One electron on the bare nuclei of C₂H₇PSi (SMILES [SiH3]/C=C\P)

The 11 nuclei of C₂H₇PSi are fixed by this idealized Z-matrix, in bohr and degrees:
Si1
C2 Si1 3.45
C3 C2 2.55 Si1 132
P4 C3 3.5 C2 125 Si1 0
H5 Si1 2.8 C2 111 C3 70
H6 Si1 2.8 C2 111 C3 −55
H7 Si1 2.8 C2 109 C3 −170
H8 C2 2.05 Si1 111 H5 −110
H9 C3 2.05 C2 118 Si1 180
H10 P4 2.7 C3 99 C2 60
H11 P4 2.65 C3 99 C2 155
One nonrelativistic electron in ℝ³ has H = −½Δ − Σ Zᵢ/rᵢ in atomic units. We enclose the deepest levels of this ion, C₂H₇PSi⁴⁷⁺.

Bounds are rounded outwards (lower ones down, upper ones up). Percentages come from the printed numbers.

Near a nucleus Z, the other 10 attract by Φ + U₁ + U₂ + …, where the multipole Uₗ has the angular mean square (Mₗrˡ)²/(2l+1), so M₁ is the field. Its 1s level should be near e = −Z²/2 − Φ. Distances are shown rounded, but all sums use them unrounded.
Si1: Φ = 6/3.45 + 6/5.49 + 15/6.87 + 3×1/2.8 + 1/4.60 + 1/7.28 + 1/6.60 + 1/9.14 ≈ 6.701, so e ≈ −104.701. The fields, 0.50 from C2, 0.32 from P4, 0.20 from C3, 0.13 from H5 and 6 more, combine to M₁ = 0.897; M₂ = 0.160 and M₃ = 0.073.
P4: Φ = 14/6.87 + 6/5.38 + 6/3.5 + 1/7.37 + 1/6.92 + 1/9.52 + 1/7.22 + 1/4.79 + 1/2.7 + 1/2.65 ≈ 6.346, so e ≈ −118.846. The fields, 0.49 from C3, 0.30 from Si1, 0.21 from C2, 0.14 from H11 and 6 more, combine to M₁ = 0.960; M₂ = 0.154 and M₃ = 0.059.

Cutting space into disjoint balls and their exterior, with Neumann conditions, lowers every level. For a nucleus alone in a ball of radius d, the slopes of hydrogen's regular s and p solutions at Zd give floors, in units of Z²: P (d = 1) has its first two levels above −0.501×225 and −0.126×225; Si (d = 1) has its first two levels above −0.501×196 and −0.127×196; C (d = 0.7) has no level under −0.522×36; H (d = 0.6) has no level under −2.557. In P4's ball the others attract by at most Σ Z/(distance − 1) ≈ 14/5.87 + 6/4.38 + 6/2.5 + 1/6.37 + 1/5.92 + 1/8.52 + 1/6.22 + 1/3.79 + 1/1.7 + 1/1.65, which rounds up to 8.3. The exterior's potential is harmonic, so it is lowest on some ball's surface. For each ball, here are that attraction, the floors under its first two levels, and the floor under the potential on its surface.
ball | others | first | second | surface
Si1 | 8.8 | −107.0 | −33.7 | −22.8
C2 | 13.7 | −32.5 | – | −22.3
C3 | 13.6 | −32.4 | – | −22.2
P4 | 8.3 | −121.1 | −36.7 | −23.3
H10 (the worst H) | 13.2 | −15.8 | – | −14.9
So at most 2 levels lie under ρ = −36.7, set by P4's second level, and the ground energy is at least −121.1, against −1152 for the united atom. The balls tried give no ρ a full hartree above the 1s levels of C, so those aren't enclosed.

With that count, Temple's lower bound lies about σ²/(−36.7 − e) under the energy of a trial function with variance σ². A plain 1s has σ² ≈ M₁²/Z² + 9M₂²/2Z⁴ + 45M₃²/Z⁶. The factor 1 + Σ Uₗ(1/(lZ²) + r/((l+1)Z)), over l ≤ L, cancels those multipoles and gains about 9M₁²/4Z⁴ + 15M₂²/2Z⁶ + 525M₃²/8Z⁸.
Si1: σ² ≈ 0.897²/196 + 0.160²/8537 + 0.073²/167323 ≈ 0.0041, and with every remainder bounded it is at most 0.0042, costing 0.0042/68.0 = 6.2×10⁻⁵. Polarizing gains 4.7×10⁻⁵ + 2.5×10⁻⁸ + 2.4×10⁻¹⁰, and leaves σ² ≤ 3.4×10⁻⁶, 5.0×10⁻⁸, 1.7×10⁻⁸ for L = 1, 2, 3.
P4: σ² ≈ 0.960²/225 + 0.154²/11250 + 0.059²/253125 ≈ 0.0041, and with every remainder bounded it is at most 0.0041, costing 0.0041/82.1 = 5.0×10⁻⁵. Polarizing gains 4.1×10⁻⁵ + 1.6×10⁻⁸ + 8.9×10⁻¹¹, and leaves σ² ≤ 2.4×10⁻⁶, 2.7×10⁻⁸, 1.3×10⁻⁸ for L = 1, 2, 3.

Lehmann's method treats the 2 functions together: if (H−λ)(H−ρ) is negative on the span of m of them, m levels lie between λ and ρ. Terms between sites are bounded by Cauchy–Schwarz. This and Ritz's upper bounds take 0.3 s of interval arithmetic. The table has each level's enclosure without polarization, its widths before rounding as L grows, and the best enclosure.
level | near | L=0 | widths at L=1, 2, 3 | best | width/Φ
1 | P4 | [−118.845669, −118.845618] | 3×10⁻⁸, 3×10⁻¹⁰, 1×10⁻¹⁰ | [−118.845659105, −118.845659103] | 3×10⁻⁸%
2 | Si1 | [−104.700984, −104.700922] | 5×10⁻⁸, 7×10⁻¹⁰, 2×10⁻¹⁰ | [−104.700969870, −104.700969868] | 3×10⁻⁸%

To more digits Si1's e is in [−104.7009227, −104.7009226], so level 2 lies between 4.71×10⁻⁵ and 4.73×10⁻⁵ below it. The balls' −121.1 was 1.9% too low.